A one-dimensional cluster ABCD with contact forces

The real line holds one particle A of mass 2, one particle B of mass 4, one particle C of mass 1 and a fixed centre D. H = Σpᵢ²/2mᵢ + Σgᵢⱼδ(xᵢ − xⱼ) over six pairs (ħ = 1), where g(AB) = −2, g(AC) = −1, g(AD) = −1, g(BC) = −3, g(BD) = −1 and g(CD) = 1. Is ABCD stable, and where is the bottom E of its spectrum?

Decimal bounds, including those on the margin of stability, are rounded outwards (lower ones down, upper ones up). Percentages come from the printed bounds.

A pair of reduced mass μ has the cusp exp(−κ|x|), with κ = −μg: κ(AB) = 2 × 4/3 = 8/3, κ(AC) = 1 × 2/3 = 2/3, κ(AD) = 1 × 2 = 2, κ(BC) = 3 × 4/5 = 12/5, κ(BD) = 1 × 4 = 4 and κ(CD) = −1 × 1 = −1. So AB is bound at −½ × 8/3 × 2 = −8/3, AC is bound at −½ × 2/3 × 1 = −1/3, AD is bound at −½ × 2 × 1 = −1, BC is bound at −½ × 12/5 × 3 = −18/5 and BD is bound at −½ × 4 × 1 = −2.

Share each particle's kinetic energy equally among its attractive pairs (three for A, three for B, two for C), which then have reduced masses μ(AB) = 4, μ(AC) = 3/2, μ(AD) = 6, μ(BC) = 12/7 and μ(BD) = 12. Dropping the CD repulsion leaves E ≥ −Σμg²/2 = −713/28 ≥ −25.4643.

Barta: E is at least the least Hψ/ψ of any positive ψ. The product ψ of the six cusps cancels every δ, and decays in each gap at the rate a = Σκ of the pairs spanning it. With vᵢ = −∂ᵢ ln ψ/mᵢ, the twelve orderings up to reflection have
ordering | a | v | Hψ/ψ = −Σ½mv² | probability
ABCD | 16/3, 136/15, 5 | −8/3, −14/15, 61/15, 0 | −1541/90 | 0.0444
ABDC | 16/3, 136/15, 31/15 | −8/3, −14/15, 0, 31/15 | −989/90 | 0.1074
ACBD | 16/3, 91/15, 5 | −8/3, −11/15, 4/15, 0 | −677/90 | 0.0664
ACDB | 16/3, 91/15, 136/15 | −8/3, −11/15, 0, 34/15 | −1589/90 | 0.0366
ADBC | 16/3, 19/3, 31/15 | −8/3, 0, 16/15, 31/15 | −1037/90 | 0.1538
ADCB | 16/3, 19/3, 136/15 | −8/3, 0, −41/15, 34/15 | −1901/90 | 0.0351
BACD | 136/15, 136/15, 5 | −34/15, 0, 61/15, 0 | −1669/90 | 0.0261
BADC | 136/15, 136/15, 31/15 | −34/15, 0, 0, 31/15 | −1117/90 | 0.0632
BCAD | 136/15, 19/3, 5 | −34/15, 41/15, 2/3, 0 | −1301/90 | 0.0374
BDAC | 136/15, 91/15, 31/15 | −34/15, 0, 2, 31/15 | −1477/90 | 0.0944
CABD | 31/15, 91/15, 5 | −31/15, −2, 4/15, 0 | −113/18 | 0.1712
CBAD | 31/15, 19/3, 5 | −31/15, −16/15, 2/3, 0 | −437/90 | 0.1640
The least value, in ADCB, proves E ≥ −1901/90 ≥ −21.1223. The probabilities go as 1/Πa, and averaging with their unrounded values gives E ≤ −10.8284.

The v need not be a gradient. Squaring ∂ᵢ + mᵢvᵢ proves E ≥ −max Σ½mv² whenever the separation speeds of two neighbours, before and after their exchange, add up to at least −2g: 4 for AB, 2 for AC, 2 for AD, 6 for BC, 2 for BD and −2 for CD. The centre D keeps v = 0. The optimum rounds to this, with v reversed and negated in mirror images.
ordering | v | Σ½mv²
ABCD | −2.27, −0.36, 3.6, 0 | 11.8921
ABDC | −2.93, −1, 0, 1.6 | 11.8649
ACBD | −3.1, −2.12, −0.08, 0 | 11.87
ACDB | −2.11, −0.46, 0, 1.92 | 11.9307
ADBC | −2.35, 0, 1, 2.96 | 11.9033
ADCB | −1.98, 0, −2.46, 1.58 | 11.939
BACD | −1.64, 0.45, 3.55, 0 | 11.88295
BADC | −2.3, −0.23, 0, 1.55 | 11.83415
BCAD | −2.38, 1.08, −0.02, 0 | 11.9124
BDAC | −1.81, 0, 1.77, 2.12 | 11.9323
CABD | −3.45, −2.43, −0.19, 0 | 11.92835
CBAD | −3.95, −1.41, 0.35, 0 | 11.89995
In ADBC, for instance, AD has 2.35 − 0.35 = 2 with DABC, DB has 1 + 1 = 2 with ABDC and BC has 1.96 + 4.04 = 6 with ADCB. Hence E ≥ −11.939.

For an upper bound, let the rate in a gap depend freely on the two groups that it separates: a = 5.1 for A–BCD, 8.5 for B–ACD, 2.6 for C–ABD, 6.3 for D–ABC, 9.2 for AB–CD, 6.5 for AC–BD and 6.9 for AD–BC.
ordering | probability, rounded to sum to 1 | v | Σ½mv² | contacts Σga
ABCD | 0.0490 | −2.55, −1.025, 2.9, 0 | 12.81 | −10.2 − 27.6 + 6.3 = −31.5
ABDC | 0.1187 | −2.55, −1.025, 0, 2.6 | 11.98 | −10.2 − 9.2 + 2.6 = −16.8
ACBD | 0.0694 | −2.55, −1.4, 0.05, 0 | 7.488 | −5.1 − 19.5 − 6.3 = −30.9
ACDB | 0.0514 | −2.55, −1.4, 0, 2.125 | 16.51 | −5.1 + 6.5 − 8.5 = −7.1
ADBC | 0.1583 | −2.55, 0, 1.075, 2.6 | 12.19 | −5.1 − 6.9 − 7.8 = −19.8
ADCB | 0.0484 | −2.55, 0, −1.6, 2.125 | 16.81 | −5.1 + 6.9 − 25.5 = −23.7
BACD | 0.0294 | −2.125, −0.35, 2.9, 0 | 13.36 | −17 − 9.2 + 6.3 = −19.9
BADC | 0.0712 | −2.125, −0.35, 0, 2.6 | 12.53 | −17 − 9.2 + 2.6 = −23.6
BCAD | 0.0392 | −2.125, 1.6, 0.3, 0 | 10.40 | −25.5 − 6.9 − 6.3 = −38.7
BDAC | 0.1008 | −2.125, 0, 1.95, 2.6 | 16.21 | −8.5 − 6.5 − 2.6 = −17.6
CABD | 0.1360 | −2.6, −1.95, 0.05, 0 | 7.188 | −2.6 − 13 − 6.3 = −21.9
CBAD | 0.1282 | −2.6, −1.075, 0.3, 0 | 5.781 | −7.8 − 13.8 − 6.3 = −27.9
The unrounded entries give E ≤ −11.2300, and sums of 3, 8 and 24 such functions give −11.3166, −11.4127 and −11.4610 (0.78 s).

Against E ≤ −11.4610, relative gaps are 122% for shared kinetic energy, 84% for Barta and 3.8% for the unrounded v, whose bound is −11.9008 (10 ms). Dropping the CD repulsion lowers that to −13.553. Uncertified, the optimum's multipliers (and the trial state) give probability 0.159 (0.164) to ADBC, 0.112 (0.129) to ABDC and 0.098 (0.117) to CABD, the trial state's three likeliest orderings, while ⟨δ⟩ is 3.62 (3.56) for AB, 1.78 (1.77) for AC, 3.48 (3.48) for AD, 2.51 (2.41) for BC, 4.92 (4.89) for BD and 1.15 (1.60) for CD.

The same bound on the fragments gives thresholds of at least −7.9188 for D + ABC, at least −7.7907 for C + ABD, at least −4.8983 for A + BCD, −23/5 for AD + BC, −8/3 for AB + CD, −7/3 for AC + BD and at least −1.2415 for B + ACD. So ABCD is stable, by at least 3.5422, or about 31% of |E|.